The scattering length of the finite-range potential (1 − √r)/√r in the s wave, bounded by its Born series

In the continuum in three dimensions, H = −∇² + g v(r) (ħ = 1, mass ½), with v(r) = (1 − √r)/√r for r < 1 and v = 0 beyond. At zero energy and ℓ = 0 the radial function R approaches 1 − a/r. How tightly do N Born terms confine a at g = −5.1 and g = 50, and what changes with ℓ = 1?

Bounds are rounded outwards (lower ones down, upper ones up), as is the limit on the eigenvalues x, but coefficients in formulas go to the nearest. Percentages, except shares of μ, come from the printed numbers.

Expand R = Σ(−g)ⁿfₙ from the free solution f₀ = 1. Later orders are bounded and solve −fₙ₊₁″ − 2fₙ₊₁′/r = v fₙ with fₙ₊₁′(1) = −fₙ₊₁(1). Then a = m₀g − m₁g² + m₂g³ − …, with mₙ = fₙ₊₁(1).

v f₀ = 1/√r − 1
f₁ = 1/6 − 4r^(3/2)/15 + r²/6
m₀ = 1/15 ≈ 0.06666667
v f₁ = 1/(6√r) − 1/6 − 4r/15 + 13r^(3/2)/30 − r²/6
f₂ = 53/2520 − 2r^(3/2)/45 + r²/36 + r³/45 − 26r^(7/2)/945 + r⁴/120
m₁ = 1/135 ≈ 0.007407407
v f₂ = 53/(2520√r) − 53/2520 − 2r/45 + 13r^(3/2)/180 − r²/36 + r^(5/2)/45 − 47r³/945 + 271r^(7/2)/7560 − r⁴/120
f₃ = 6239/2494800 − 53r^(3/2)/9450 + 53r²/15120 + r³/270 − 13r^(7/2)/2835 + r⁴/720 − 4r^(9/2)/4455 + 47r⁵/28350 − 271r^(11/2)/270270 + r⁶/5040
m₂ = 1744/2027025 ≈ 0.0008603742
m₃ = 52001/516891375, m₄ ≈ 0.00001177702, m₅ ≈ 1.378947×10⁻⁶, m₆ ≈ 1.614640×10⁻⁷

These are moments of a positive measure μ on the eigenvalues x of the Birman–Schwinger kernel K = √v (−∇²)⁻¹ √v, and a = ∫ g dμ/(1 + gx). Here Tr K = 1/6 ≈ 0.16667, which exceeds each x, so 0 < x < 1/6. For g > −6, Jensen's inequality for dμ shows that (g/15)/(1 + g/9) is below a for repulsion and above it for attraction. For x dμ it gives a ≤ g/15 − (g²/135)/(1 + 1744g/15015). For (1 − 6x)dμ, whose mean is (m₁ − 6m₂)/(m₀ − 6m₁) = 1517/15015, it gives a ≥ (1001g/17739)/(1 + 1517g/15015) + (908g/88695)/(1 + g/6). With m₀m₂ − m₁² = 227/91216125, m₀m₃ − m₁m₂ = 1109/3322873125 and m₁m₃ − m₂² ≈ 4.9662×10⁻⁹, the two-point Gauss rule sharpens the first formula to (g/15 + 3994g²/2604825)/(1 + 7763g/57885 + 0.00199558g²). Decimals are shown rounded, while these formulas, the Born sums and the bounds use unrounded ones. The tables use such rules for N moments, fixing nodes at the ends of the range as needed (Radau, Lobatto), and gaps are relative to a as found by direct integration.

At g = −5.1 the sector has no bound state, since 5.1 < 6:
N | Born sum | lower | upper | gap
1 | −0.3400 | −2.27 | −0.340 | 237%
2 | −0.5327 | −1.625 | −0.784 | 103%
3 | −0.6468 | −0.942 | −0.8126 | 16%
4 | −0.7149 | −0.831 | −0.815672 | 1.9%
5 | −0.7555 | −0.81601 | −0.8157233 | 0.035%
6 | −0.7798 | −0.8157352 | −0.815725219 | 0.0012%
Direct integration (uncertified) gives −0.815725238, so the four-term sum misses by 12% and the Gauss rule by 0.0065%.

At g = 50 the series diverges, its radius being below m₀/m₁ ≈ 9.000:
N | Born sum | lower | upper | gap
1 | 3.333 | 0.357 | 3.34 | 526%
2 | −15.19 | 0.508 | 1.350 | 148%
3 | 92.36 | 0.521 | 0.614 | 16%
4 | −536.4 | 0.5645 | 0.604 | 7.0%
5 | 3144 | 0.5649 | 0.56810 | 0.56%
6 | −18400 | 0.567258 | 0.56798 | 0.13%
7 | 107700 | 0.567265 | 0.5673144 | 0.0087%
Direct integration (uncertified) gives 0.5673071, so the upper bound has 93% of the slack at N = 4. The hard sphere's a ≤ 1 beats the upper bound up to N = 2.

With ℓ = 1, R approaches r − a/r², R/r = Σ(−g)ⁿfₙ, f₀ = 1 and −fₙ₊₁″ − 4fₙ₊₁′/r = v fₙ with fₙ₊₁′(1) = −3fₙ₊₁(1):
v f₀ = 1/√r − 1
f₁ = 1/18 − 4r^(3/2)/27 + r²/10
m₀ = 1/135 ≈ 0.007407407
v f₁ = 1/(18√r) − 1/18 − 4r/27 + 67r^(3/2)/270 − r²/10
f₂ = 131/68040 − 2r^(3/2)/243 + r²/180 + 2r³/243 − 134r^(7/2)/12285 + r⁴/280
m₁ = 16/110565 ≈ 0.0001447113
m₂ = 1699/507493350, m₃ ≈ 8.135089×10⁻⁸
Now Tr K = 1/18 ≈ 0.055556 and Tr K² = 13/17010 ≈ 0.00076426, so 0 < x < 1/36. For g > −36, (1377g/378287)/(1 + 682g/61965) + 0.00376731g/(1 + g/36) ≤ a ≤ g/135 − (16g²/110565)/(1 + 1699g/73440). At g = −5.1 that is −0.0420530 ≤ a ≤ −0.0420452, around the integrated −0.042048788, a gap of 0.019% instead of 16%. The Gauss rule (g/135 + 0.0000821385g²)/(1 + 0.0306247g + 0.000146328g²) gives a ≤ −0.042048745. Numerically, the largest x is 1/40.08 instead of 1/8.540, and its share of μ 70% instead of 94%.